The order of the low levels of BeH₂⁴⁺ (isosceles triangle with apex angle 90°, R = 1.25 bohr)

Two electrons move in the continuum around fixed nuclei: H(1) and H(2) are each a distance R from Be, at an angle of 90°, where R = 1.25. In atomic units Ĥ = h₁ + h₂ + 1/r₁₂, with h = −∇²/2 − 1/r_H(1) − 4/r_Be − 1/r_H(2). Energies omit the nuclear repulsion, 2·4/1.25 + 1/1.768 ≈ 6.966. The point group is C2v, with H(1) at (0, 0.88, −0.59), Be at (0, 0, 0.29) and H(2) at (0, −0.88, −0.59). Levels are numbered 1¹A₁, 2¹A₁, … in each sector. How much of their order can be proved?

Bounds are rounded outwards (lower ones down, upper ones up). Gaps come from the printed numbers.

The states of h below −1.41 are counted by the eigenvalues above 1 of its Birman–Schwinger kernel. Expanding that in 1518 Sturmians, with a bound on the rest, shows that eigenvalue number 15 is at most 0.923, so there are only 14: 7×a₁ + 3×b₂ + 3×b₁ + a₂. Gaussian orbitals |i⟩ approximate those, and 4×b₂ + 7×a₁ + 3×b₁ + a₂ more allow for correlation. Bounds on their residuals prove h ≥ Σ eᵢ|i⟩⟨i| − 1.41(1 − P), where P projects on all 29. These are the main ones used below, with their radius about the centre of charge, their mean inverse distance from each kind of centre (which shows where they sit) and their e:

orbital | √⟨r²⟩ | ⟨1/r_H(1)⟩ | ⟨1/r_Be⟩ | e
1a₁ | 0.516 | 0.81 | 3.99 | −9.609
2a₁ | 1.13 | 1.10 | 1.12 | −4.005
1b₂ | 1.19 | 1.01 | 1.04 | −3.741
1b₁ | 1.22 | 0.70 | 1.09 | −3.335
3a₁ | 1.5 | 0.56 | 1.09 | −3.069
2b₂ | 1.8 | 0.78 | 0.74 | −2.173

Without repulsion a configuration has its bare energy, the sum of its e. A state with an electron outside P is only known to lie above −9.609 − 1.41 = −11.019, a ceiling on every bound from these orbitals. Bazley's projection restores part of the repulsion: by Cauchy–Schwarz, 1/r₁₂ is at least the operator that is (Q r₁₂ Q)⁻¹ on a set Q of configurations and 0 elsewhere, so that replacement lowers every level. Here Q holds all 841 products, and the true Ĥ in the same space gives upper bounds (15 s). Each gap is relative to the level's distance below the one-electron ion at −9.608.

level | leading configuration (uncertified) | its bare energy | lower | upper | gap
1¹A₁ | (1a₁)² 98% | −9.609 − 9.609 = −19.218 | −17.035 | −16.868 | 2.3%
1³A₁ | 1a₁ 2a₁ 98% | −9.609 − 4.005 = −13.614 | −12.752 | −12.741 | 0.35%
2¹A₁ | 1a₁ 2a₁ 95% | −9.609 − 4.005 = −13.614 | −12.620 | −12.580 | 1.3%
1³B₂ | 1a₁ 1b₂ 98% | −9.609 − 3.741 = −13.350 | −12.462 | −12.449 | 0.46%
1¹B₂ | 1a₁ 1b₂ 95% | −9.609 − 3.741 = −13.350 | −12.385 | −12.358 | 0.98%
1³B₁ | 1a₁ 1b₁ 97% | −9.609 − 3.335 = −12.944 | −12.037 | −12.024 | 0.54%
1¹B₁ | 1a₁ 1b₁ 94% | −9.609 − 3.335 = −12.944 | −11.952 | −11.925 | 1.2%
2³A₁ | 1a₁ 3a₁ 96% | −9.609 − 3.069 = −12.678 | −11.854 | −11.844 | 0.45%
3¹A₁ | 1a₁ 3a₁ 92% | −9.609 − 3.069 = −12.678 | −11.754 | −11.725 | 1.4%
2³B₂ | 1a₁ 2b₂ 97% | −9.609 − 2.173 = −11.782 | −11.133 | −11.099 | 2.3%
2¹B₂ | 1a₁ 2b₂ 93% | −9.609 − 2.173 = −11.782 | −11.113 | −11.071 | 2.9%

The same calculation puts every other level at −11.067 or above, so exactly 6·1 + 5·3 = 21 states lie lower, counting each level's spin and spatial degeneracy. The proved order is 1¹A₁ < 1³A₁ < 2¹A₁ < 1³B₂ < 1¹B₂ < 1³B₁ < 1¹B₁ < 2³A₁ < 3¹A₁ < {2³B₂, 2¹B₂}, with overlapping enclosures in braces.

Separate Temple–Lehmann bounds with correlated Gaussians narrow 1¹A₁ to [−16.8777612, −16.8777451], 1³A₁ to [−12.743249, −12.743073], 2¹A₁ to [−12.58533, −12.58505], 1³B₂ to [−12.4516862, −12.4515900] and 3¹A₁ to [−11.72946, −11.72879].

Where one configuration makes up at least half of both a triplet and a singlet of the same symmetry, the best of these enclosures test Hund's rule. The means are those of the pure configuration in each spin:

configuration | levels | ⟨r₁₂⟩ | ⟨1/r₁₂⟩ | singlet − triplet | lower level
1a₁ 2a₁ | 1³A₁, 2¹A₁ | 1.28, 1.22 | 0.910, 1.11 | [0.157743, 0.158199] | triplet
1a₁ 1b₂ | 1³B₂, 1¹B₂ | 1.25, 1.18 | 0.944, 1.09 | [0.0665900, 0.0936862] | triplet
1a₁ 1b₁ | 1³B₁, 1¹B₁ | 1.23, 1.15 | 0.974, 1.14 | [0.072, 0.112] | triplet
1a₁ 3a₁ | 2³A₁, 3¹A₁ | 1.36, 1.31 | 0.877, 1.06 | [0.11454, 0.12521] | triplet
1a₁ 2b₂ | 2³B₂, 2¹B₂ | 1.72, 1.70 | 0.704, 0.750 | [−0.014, 0.062] | undecided